Completing the square for a well with an algebraic tail in four dimensions

(a) A particle in four dimensions has H = −∇² + V with V = −20/(1 + r²) (ħ²/2m = 1). E₀ is its lowest energy with angular momentum ℓ = 2. Bound E₀ from below by factorizing H, and from above by a trial state.
(b) As in (a), with V = −36/(1 + r²).

Bounds are rounded outwards (lower ones down, upper ones up). Gaps, and the percentages by which bounds miss, come from the rounded numbers as printed.

(a) Writing ψ = r²Yf(r), with Y a spherical harmonic, makes f a radial function in 8 dimensions, with ∇²f = f″ + 7f′/r and weight r⁷. Put y = 1/(1 + r²) ∈ (0, 1], so that y′ = −2ry², r² = 1/y − 1 and V = −20y.

For real W(r), integrating ‖f′ + Wf‖² by parts gives H = A†A + U, with A = d/dr + W and U = V + div W − W², where div W = W′ + 7W/r. As A†A ≥ 0, E₀ ≥ inf U, and a number lies under U if the difference can be written with no negative term.

With W = ary, U = (−a² + 6a − 20)y + (a² + 2a)y², and inf U is largest near a = 4.24. For W = 4ry,
  div W = 24y + 8y² and W² = 16y − 16y²
  U = 24y² − 12y
  U + 3/2 = 3/2 − 12y + 24y² = 24(y − 1/4)² ≥ 0
so E₀ ≥ −3/2 = −1.5.

With W = r(ay + by²), U = (−a² + 6a − 20)y + (a² − 2ab + 2a + 4b)y² + (2ab − b² + 4b)y³ + b²y⁴, and inf U is largest near a = 4.79 and b = −2.46. For W = r(5y − 5y²/2),
  div W = 30y − 10y³ and W² = 25y − 50y² + 125y³/4 − 25y⁴/4
  U = −15y + 50y² − 165y³/4 + 25y⁴/4
  U + 4/3 = 4/3 − 15y + 50y² − 165y³/4 + 25y⁴/4 = (y − 1/5)²[(1 − y)(65/2 − 25y/4) + 37/64] + (75/64)(y − 7/75)² ≥ 0
so E₀ ≥ −4/3 > −1.334.

Upper bound. The mean energy of any trial state is at least E₀. The state f = y^a has ⟨yⁿ⁺¹⟩/⟨yⁿ⟩ = (2a + n − 4)/(2a + n), and kinetic energy 16a(a − 2)/(2a + 1). So ⟨H⟩ = 16a(a − 2)/(2a + 1) − 20(a − 2)/a, which has a minimum near a = 2.42, and a = 5/2 gives E₀ ≤ 10/3 − 4 = −2/3 < −0.666.

A more flexible state does better. Take f = (1 − y)φ with φ = y^(8/3), so that f′/φ = r(22y²/3 − 16y/3). Averaging over the normalized φ², ⟨yⁿ⁺¹⟩/⟨yⁿ⟩ = (3n + 4)/(3n + 16), so ⟨y⟩ = 1/4, ⟨y²⟩ = 7/76, ⟨y³⟩ = 35/836 and ⟨y⁴⟩ = 91/4180. Then
  norm = ⟨1 − 2y + y²⟩ = 1 − 1/2 + 7/76 = 45/76
  kinetic = ⟨256y/9 − 320y²/3 + 132y³ − 484y⁴/9⟩ = 64/9 − 560/57 + 105/19 − 1001/855 = 156/95
  potential = ⟨−20y + 40y² − 20y³⟩ = −5 + 70/19 − 175/209 = −450/209
and E₀ ≤ (156/95 − 450/209)/(45/76) = −712/825 < −0.863.

So −1.334 ≤ E₀ ≤ −0.863, a gap of 49% of the binding energy. Numerically (uncertified) E₀ ≈ −0.9683. On the same scale the lower bounds −1.500 and −1.334 miss it by 55% and 38%, and the upper bounds −0.666 and −0.863 by 31% and 11%. In the numerical state, and for the last W, ⟨A†A⟩ makes up 15% of E₀ + 4/3 and ⟨U + 4/3⟩ the other 85%.

(b) Put y = 1/(1 + r²) ∈ (0, 1], so that y′ = −2ry², r² = 1/y − 1 and V = −36y.

With W = ary, U = (−a² + 6a − 36)y + (a² + 2a)y², and inf U is largest near a = 5.62. For W = 6ry,
  div W = 36y + 12y² and W² = 36y − 36y²
  U = 48y² − 36y
  U + 27/4 = 27/4 − 36y + 48y² = 48(y − 3/8)² ≥ 0
so E₀ ≥ −27/4 = −6.75.

With W = r(ay + by²), U = (−a² + 6a − 36)y + (a² − 2ab + 2a + 4b)y² + (2ab − b² + 4b)y³ + b²y⁴, and inf U is largest near a = 6.87 and b = −3.14. For W = r(7y − 3y²),
  div W = 42y + 2y² − 12y³ and W² = 49y − 91y² + 51y³ − 9y⁴
  U = −43y + 93y² − 63y³ + 9y⁴
  U + 25/4 = 25/4 − 43y + 93y² − 63y³ + 9y⁴ = (y − 1/3)²[(1 − y)(48 − 9y) + 2] + 4(y − 5/12)² ≥ 0
so E₀ ≥ −25/4 = −6.25.

With W = r(ay + by² + ky³), U = (−a² + 6a − 36)y + (a² − 2ab + 2a + 4b)y² + (2ab − 2ak − b² + 4b + 2k)y³ + (2ak + b² − 2bk + 6k)y⁴ + (2bk − k²)y⁵ + k²y⁶, and inf U is largest near a = 9.11, b = −12.1 and k = 8.20. For W = r(46y/5 − 61y²/5 + 8y³),
  div W = 276y/5 − 152y²/5 − 164y³/5 + 48y⁴ and W² = 2116y/25 − 7728y²/25 + 13013y³/25 − 12281y⁴/25 + 1296y⁵/5 − 64y⁶
  U = −1636y/25 + 6968y²/25 − 13833y³/25 + 13481y⁴/25 − 1296y⁵/5 + 64y⁶
  U + 23/4 = (y − 5/8)²[(y − 1/4)²[64(y − 23/20)² + 64] + 64(y − 37/128)² + 367/6400] + 5/512 + 11y/1600 ≥ 0
so E₀ ≥ −23/4 = −5.75.

Upper bound. The state f = y^a has ⟨yⁿ⁺¹⟩/⟨yⁿ⟩ = (2a + n − 4)/(2a + n), and kinetic energy 16a(a − 2)/(2a + 1). So ⟨H⟩ = 16a(a − 2)/(2a + 1) − 36(a − 2)/a, which has a minimum near a = 3.15, and a = 3 gives E₀ ≤ 48/7 − 12 = −36/7 < −5.14.

A more flexible state does better. Take f = (1 − 3y/4)φ with φ = y^(7/2), so that f′/φ = r(27y²/4 − 7y). Averaging over the normalized φ², ⟨yⁿ⁺¹⟩/⟨yⁿ⟩ = (n + 3)/(n + 7), so ⟨y⟩ = 3/7, ⟨y²⟩ = 3/14, ⟨y³⟩ = 5/42 and ⟨y⁴⟩ = 1/14. Then
  norm = ⟨1 − 3y/2 + 9y²/16⟩ = 1 − 9/14 + 27/224 = 107/224
  kinetic = ⟨49y − 287y²/2 + 2241y³/16 − 729y⁴/16⟩ = 21 − 123/4 + 3735/224 − 729/224 = 411/112
  potential = ⟨−36y + 54y² − 81y³/4⟩ = −108/7 + 81/7 − 135/56 = −351/56
and E₀ ≤ (411/112 − 351/56)/(107/224) = −582/107 < −5.43.

So −5.75 ≤ E₀ ≤ −5.43, a gap of 5.7% of the binding energy. Numerically (uncertified) E₀ ≈ −5.576. On the same scale the lower bounds −6.75, −6.25 and −5.75 miss it by 21%, 12% and 3.1%, and the upper bounds −5.14 and −5.43 by 7.8% and 2.6%. In the numerical state, and for the last W, ⟨A†A⟩ makes up 7% of E₀ + 23/4 and ⟨U + 23/4⟩ the other 93%.